Keeping one direction of a positive remainder for an inverse-square-plus-linear potential in three dimensions

(a) A particle in three dimensions has H = −∇² + V with V = 9r + 2/r² (ħ²/2m = 1). E₀ is its lowest energy. Compare V with a solvable potential, then improve that bound by the Cauchy–Schwarz inequality.
(b) A particle in three dimensions has H = −∇² + V with V = 9r + 4/r² (ħ²/2m = 1). E₀ is its lowest energy with angular momentum ℓ = 1. The rest is as in (a).
(c) A particle in three dimensions has H = −∇² + V with V = 9r + 8/r² (ħ²/2m = 1). E₀ is its lowest energy with angular momentum ℓ = 3. The rest is as in (a).

Bounds are rounded outwards (lower ones down, upper ones up). Percentages come from the rounded numbers as printed.

(a) The ground state has no node, so work among radial states. Here ∇²ψ = ψ″ + 2ψ′/r, with weight r².

With the Kratzer potential V₀ = 2/r² − 10/r, H₀ has levels eₙ = −25/(n + 2)². It has φ = r e^(−5r/2) at energy e₀ = −25/4 and a gap Δ = 125/36 above it. The remainder P = V − V₀ − 75/4 is nonnegative,
  r(V − V₀ − 75/4) = 9r² − 75r/4 + 10 = 9(r − 25/24)² + 15/64 ≥ 0
and dropping it gives E₀ ≥ −25/4 + 75/4 = 25/2.

Keep instead P ≥ |Pφ⟩⟨Pφ|/⟨P⟩ and H₀ ≥ e₀ + Δ(1 − |φ⟩⟨φ|). Their sum exceeds e₀ by at least the lower eigenvalue δ of a 2 × 2 matrix on the span of φ and Pφ, with trace Δ + ⟨P²⟩/⟨P⟩ and determinant Δ⟨P⟩. Averaging over the normalized φ², ⟨rⁿ⁺¹⟩/⟨rⁿ⟩ = (n + 5)/5, so ⟨1/r²⟩ = 25/12, ⟨1/r⟩ = 5/4, ⟨r⟩ = 1 and ⟨r²⟩ = 6/5. Then
  ⟨P⟩ = ⟨9r − 75/4 + 10/r⟩ = 9 − 75/4 + 25/2 = 11/4
  ⟨P²⟩ = ⟨81r² − 675r/2 + 8505/16 − 375/r + 100/r²⟩ = 486/5 − 675/2 + 8505/16 − 1875/4 + 625/3 = 7403/240
  trace = 125/36 + (7403/240)/(11/4) = 661/45 and determinant = 1375/144
so E₀ ≥ 25/2 + δ = 25/2 + 661/90 − √((661/90)² − 1375/144) > 13.18. From above, φ itself gives E₀ ≤ 25/2 + 11/4 = 61/4 = 15.25.

The state ψ = r e^(−a²r²/2) has ⟨rⁿ⁺²⟩/⟨rⁿ⟩ = (n + 5)/(2a²) and ⟨r⟩ = 8/(3√π·a), and kinetic energy 7a²/6. So ⟨H⟩ = 7a²/6 + 24/(√π·a) + 4a²/3, which has a minimum near a = 1.39, and a = 3/2 gives E₀ ≤ 21/8 + 16/√π + 3 = 45/8 + 16/√π < 14.66.

So 13.18 ≤ E₀ ≤ 14.66, a gap of 35% of the zero-point energy (4.24). Numerically (uncertified) E₀ ≈ 14.543. On the same scale the lower bounds 12.50 and 13.18 miss it by 48% and 32%, and the upper bounds 15.25 and 14.66 by 17% and 2.8%. The projection recovers 33% of what dropping P lost.

(b) Writing ψ = rYf(r), with Y a spherical harmonic, makes f a radial function in 5 dimensions, with ∇²f = f″ + 4f′/r and weight r⁴.

With the Kratzer potential V₀ = 4/r² − 12/r, H₀ has levels eₙ = −36/(n + 3)². It has φ = r e^(−2r) at energy e₀ = −4 and a gap Δ = 7/4 above it. The remainder P = V − V₀ − 83/4 is nonnegative,
  r(V − V₀ − 83/4) = 9r² − 83r/4 + 12 = 9(r − 83/72)² + 23/576 ≥ 0
and dropping it gives E₀ ≥ −4 + 83/4 = 67/4.

Averaging over the normalized φ², ⟨rⁿ⁺¹⟩/⟨rⁿ⟩ = (n + 7)/4, so ⟨1/r²⟩ = 8/15, ⟨1/r⟩ = 2/3, ⟨r⟩ = 7/4 and ⟨r²⟩ = 7/2. Then
  ⟨P⟩ = ⟨9r − 83/4 + 12/r⟩ = 63/4 − 83/4 + 8 = 3
  ⟨P²⟩ = ⟨81r² − 747r/2 + 10345/16 − 498/r + 144/r²⟩ = 567/2 − 5229/8 + 10345/16 − 332 + 384/5 = 1699/80
  trace = 7/4 + (1699/80)/3 = 2119/240 and determinant = 21/4
so E₀ ≥ 67/4 + δ = 67/4 + 2119/480 − √((2119/480)² − 21/4) > 17.39. From above, φ itself gives E₀ ≤ 67/4 + 3 = 79/4 = 19.75.

The state f = r e^(−a²r²/2) has ⟨rⁿ⁺²⟩/⟨rⁿ⟩ = (n + 7)/(2a²) and ⟨r⟩ = 16/(5√π·a), and kinetic energy 19a²/10. So ⟨H⟩ = 19a²/10 + 144/(5√π·a) + 8a²/5, which has a minimum near a = 1.32, and a = 4/3 gives E₀ ≤ 152/45 + 108/(5√π) + 128/45 = 56/9 + 108/(5√π) < 18.41.

So 17.39 ≤ E₀ ≤ 18.41, a gap of 19% of the height above the bottom of the well (5.40). Numerically (uncertified) E₀ ≈ 18.381. On the same scale the lower bounds 16.75 and 17.39 miss it by 30% and 18%, and the upper bounds 19.75 and 18.41 by 25% and 0.54%. The projection recovers 39% of what dropping P lost. Temple's inequality can't use this φ and this gap, because ⟨P⟩ ≥ Δ.

(c) Writing ψ = r³Yf(r), with Y a spherical harmonic, makes f a radial function in 9 dimensions, with ∇²f = f″ + 8f′/r and weight r⁸.

With the Kratzer potential V₀ = 8/r² − 30/r, H₀ has levels eₙ = −225/(n + 5)². It has φ = r e^(−3r) at energy e₀ = −9 and a gap Δ = 11/4 above it. The remainder P = V − V₀ − 164/5 is nonnegative,
  r(V − V₀ − 164/5) = 9r² − 164r/5 + 30 = 9(r − 82/45)² + 26/225 ≥ 0
and dropping it gives E₀ ≥ −9 + 164/5 = 119/5.

Averaging over the normalized φ², ⟨rⁿ⁺¹⟩/⟨rⁿ⟩ = (n + 11)/6, so ⟨1/r²⟩ = 2/5, ⟨1/r⟩ = 3/5, ⟨r⟩ = 11/6 and ⟨r²⟩ = 11/3. Then
  ⟨P⟩ = ⟨9r − 164/5 + 30/r⟩ = 33/2 − 164/5 + 18 = 17/10
  ⟨P²⟩ = ⟨81r² − 2952r/5 + 40396/25 − 1968/r + 900/r²⟩ = 297 − 5412/5 + 40396/25 − 5904/5 + 360 = 241/25
  trace = 11/4 + (241/25)/(17/10) = 2863/340 and determinant = 187/40
so E₀ ≥ 119/5 + δ = 119/5 + 2863/680 − √((2863/680)² − 187/40) > 24.397. From above, φ itself gives E₀ ≤ 119/5 + 17/10 = 51/2 = 25.5.

Take f = (1 + r/4)φ with φ = r^(7/2) e^(−9r/2), so that f′/φ = −9r/8 − 27/8 + 7/(2r). Averaging over the normalized φ², ⟨rⁿ⁺¹⟩/⟨rⁿ⟩ = (n + 16)/9, so ⟨1/r²⟩ = 27/70, ⟨1/r⟩ = 3/5, ⟨r⟩ = 16/9, ⟨r²⟩ = 272/81 and ⟨r³⟩ = 544/81. Then
  norm = ⟨r²/16 + r/2 + 1⟩ = 17/81 + 8/9 + 1 = 170/81
  kinetic = ⟨81r²/64 + 243r/32 + 225/64 − 189/(8r) + 49/(4r²)⟩ = 17/4 + 27/2 + 225/64 − 567/40 + 189/40 = 3781/320
  potential = ⟨9r³/16 + 9r²/2 + 9r + 1/2 + 4/r + 8/r²⟩ = 34/9 + 136/9 + 16 + 1/2 + 12/5 + 108/35 = 25751/630
and E₀ ≤ (3781/320 + 25751/630)/(170/81) < 25.106.

So 24.397 ≤ E₀ ≤ 25.106, a gap of 8.1% of the height above the bottom of the well (8.72). Numerically (uncertified) E₀ ≈ 25.0710. On the same scale the lower bounds 23.800 and 24.397 miss it by 15% and 7.7%, and the upper bounds 25.500 and 25.106 by 4.9% and 0.40%. The projection recovers 47% of what dropping P lost.